Temple's bound for LiHe₂H₄¹⁰⁺ as a piece of the square lattice

Nuclei 1–7, of charges 2, 1, 1, 3, 1, 1, 2, are fixed in the xy plane at (0,0), (0,1), (1,1), (1,2), (2,2), (2,3) and (3,3), in units of 1.2. An electron in ℝ³, at distances r₁, …, r₇ from them, has H = −½Δ − 2/r₁ − 1/r₂ − 1/r₃ − 3/r₄ − 1/r₅ − 1/r₆ − 2/r₇ in atomic units. We enclose its ground energy E from a trial function's mean ⟨H⟩ and variance σ².

Bounds are rounded outwards (lower ones down, upper ones up), and gaps come from the printed numbers. Each basis's ⟨H⟩ and Eckart's numerator are rounded up, and ρ and Eckart's denominator down.

The point group C₂v makes the sites within {1,7}, {2,6} and {3,5} equivalent. The distances, which the sums use unrounded, are
site | to 1 | to 2 | to 3 | to 4 | to 5 | to 6 | to 7 | others' charge/distance, summed | ⟨H⟩ in its 1s orbital
1 | 0 | 1.2 | 1.70 | 2.68 | 3.39 | 4.33 | 5.09 | 3.46 | −5.43
2 | 1.2 | 0 | 1.2 | 1.70 | 2.68 | 3.39 | 4.33 | 5.40 | −5.23
3 | 1.70 | 1.2 | 0 | 1.2 | 1.70 | 2.68 | 3.39 | 6.06 | −5.73
4 | 2.68 | 1.70 | 1.2 | 0 | 1.2 | 1.70 | 2.68 | 4.34 | −8.83

The ground state has no node, so the group leaves it unchanged, and all trial functions below are invariant too. If ρ is at most the next level of that symmetry, then ⟨(H−E)(H−ρ)⟩ ≥ 0, so E ≥ ⟨H⟩ − σ²/(ρ − ⟨H⟩) once ⟨H⟩ < ρ. Birman–Schwinger with N Sturmian shells on each of the 7 sites and a bounded tail certifies these floors under the first three such levels:
N | lowest | second | third | time
2 | −16.1 | −12.6 | −9.73 | 20 ms
4 | −11.0 | −7.57 | −6.66 | 30 ms
6 | −9.58 | −6.45 | −5.87 | 80 ms
8 | −9.18 | −6.16 | −5.56 | 0.2 s
12 | −8.971 | −6.046 | −5.405 | 3.2 s
So take ρ = −6.05.

As a first trial function u, add up
3e^(−r₄²) + 10e^(−8r₄²).
With T = −½Δ and V = T − H, normalized u has ⟨T⟩ = 4.23, ⟨V⟩ = 12.79, ‖Tu‖² = 59.3, 2⟨Tu,Vu⟩ = 183.3 and ⟨V²⟩ = 225.0. So ⟨H⟩ is in [−8.56, −8.55] and σ² = ‖Hu‖² − ⟨H⟩² ≈ 59.3 − 183.3 + 225.0 − 73.3, from unrounded integrals, is at most 27.9, which gives E ≥ −8.56 − 27.9/2.5 ≥ −19.8.

Now give each site Gaussians with exponents 0.2×2.5ʲ, j = 0–31 for s, 1–10 for p, 1–6 for d and 2–4 for f, and keep their combinations of that symmetry; the interval integrals take 18 s. Temple uses the Ritz vector, and Lehmann's bound is Temple's maximized over the basis, which grows in j or in angular momentum, whichever gives the smaller σ². The split is the percentage of σ² within 0.04 of a site, from 0.04 to 0.4, and beyond 0.4 (uncertified).
basis | size | ⟨H⟩ | σ² ≤ | split | Temple | Lehmann | its gap/(−E)
s, j≤3 | 16 | −8.430 | 19.8 | 38/53/9 | −16.75 | −11.70 | 37%
s, j≤6 | 28 | −8.844 | 15.1 | 86/13/1 | −14.25 | −10.71 | 21%
s, j≤10 | 44 | −8.857 | 3.14 | 95/2/3 | −9.98 | −9.60 | 8.4%
s, j≤15 | 64 | −8.857 | 0.452 | 70/6/24 | −9.02 | −9.02 | 1.8%
s, j≤20 | 84 | −8.8570 | 0.171 | 19/17/64 | −8.918 | −8.910 | 0.60%
sp, j≤20 | 154 | −8.8753 | 0.0489 | 67/7/26 | −8.893 | −8.891 | 0.18%
sp, j≤25 | 174 | −8.87532 | 0.0201 | 21/16/63 | −8.8825 | −8.8811 | 0.065%
spd, j≤25 | 240 | −8.87622 | 0.00449 | 74/6/20 | −8.8779 | −8.8777 | 0.017%
spd, j≤31 | 264 | −8.876224 | 0.00152 | 23/18/59 | −8.87677 | −8.87662 | 0.0045%
spdf, j≤31 | 306 | −8.876251 | 0.000555 | 43/14/43 | −8.87645 | −8.87642 | 0.0019%
In the last row Temple's bound is 0.000555/2.83 ≈ 0.00020 under ⟨H⟩, and beats the Sturmian floor −8.971.

Raising the top exponent from 1907 to 186265 divides σ² by 6.9 and lifts Temple's bound by 0.96, while the unrounded ⟨H⟩ moves by 6×10⁻⁵. A missing cusp costs variance in proportion to (charge × ψ)² at the site. The best ψ has |ψ| = 0.0073 at {1,7}, |ψ| = 0.041 at {2,6}, |ψ| = 0.17 at {3,5} and |ψ| = 2.9 at {4}, which, counting every site, predicts shares of <1%, <1%, <1% and 100%; within 0.04 of the sites, the row s, j≤10 has <1%, <1%, <1% and 100%. In the row s, j≤6, Lehmann's vector cuts Temple's error, measured from −8.876251, 2.9-fold although only 38% of it is the wanted state; 55% is the last row's second Ritz state, at −6.01.

Leaving out some of the 306 functions moves the two unrounded bounds as follows:
left out | ⟨H⟩ rises by | Lehmann falls by
j>10 | 5.9×10⁻⁵ | 0.44
exponents up to 0.5 | 0.00021 | 0.00041
p | 0.0019 | 0.0082
d | 0.00067 | 0.0029
f | 2.7×10⁻⁵ | 0.00020
those on {1,7} | 9.7×10⁻⁶ | 1.0×10⁻⁵
those on {2,6} | 0.00013 | 0.00039
those on {3,5} | 0.0023 | 0.0063
those on {4} | 0.88 | 0.65

The second level's floor from N = 2, −12.6, is under E itself and can't serve as ρ. With ρ = −7.57 from N = 4, Temple's last gap would be 0.00042 in place of 0.00020. Lehmann's method with two levels under ρ = −5.41 gives E ≥ −8.87639. Its floor for the second level of this symmetry, with the second Ritz value, puts that level in [−6.00632, −6.00593], which is [2.86993, 2.87046] above E. By Eckart's inequality, at most (⟨H⟩ − E)/(ρ − E) ≤ 0.00014/2.82 ≤ 5.0×10⁻⁵ of the last Ritz vector's squared norm lies outside the true state. Altogether −8.87639 ≤ E ≤ −8.876251.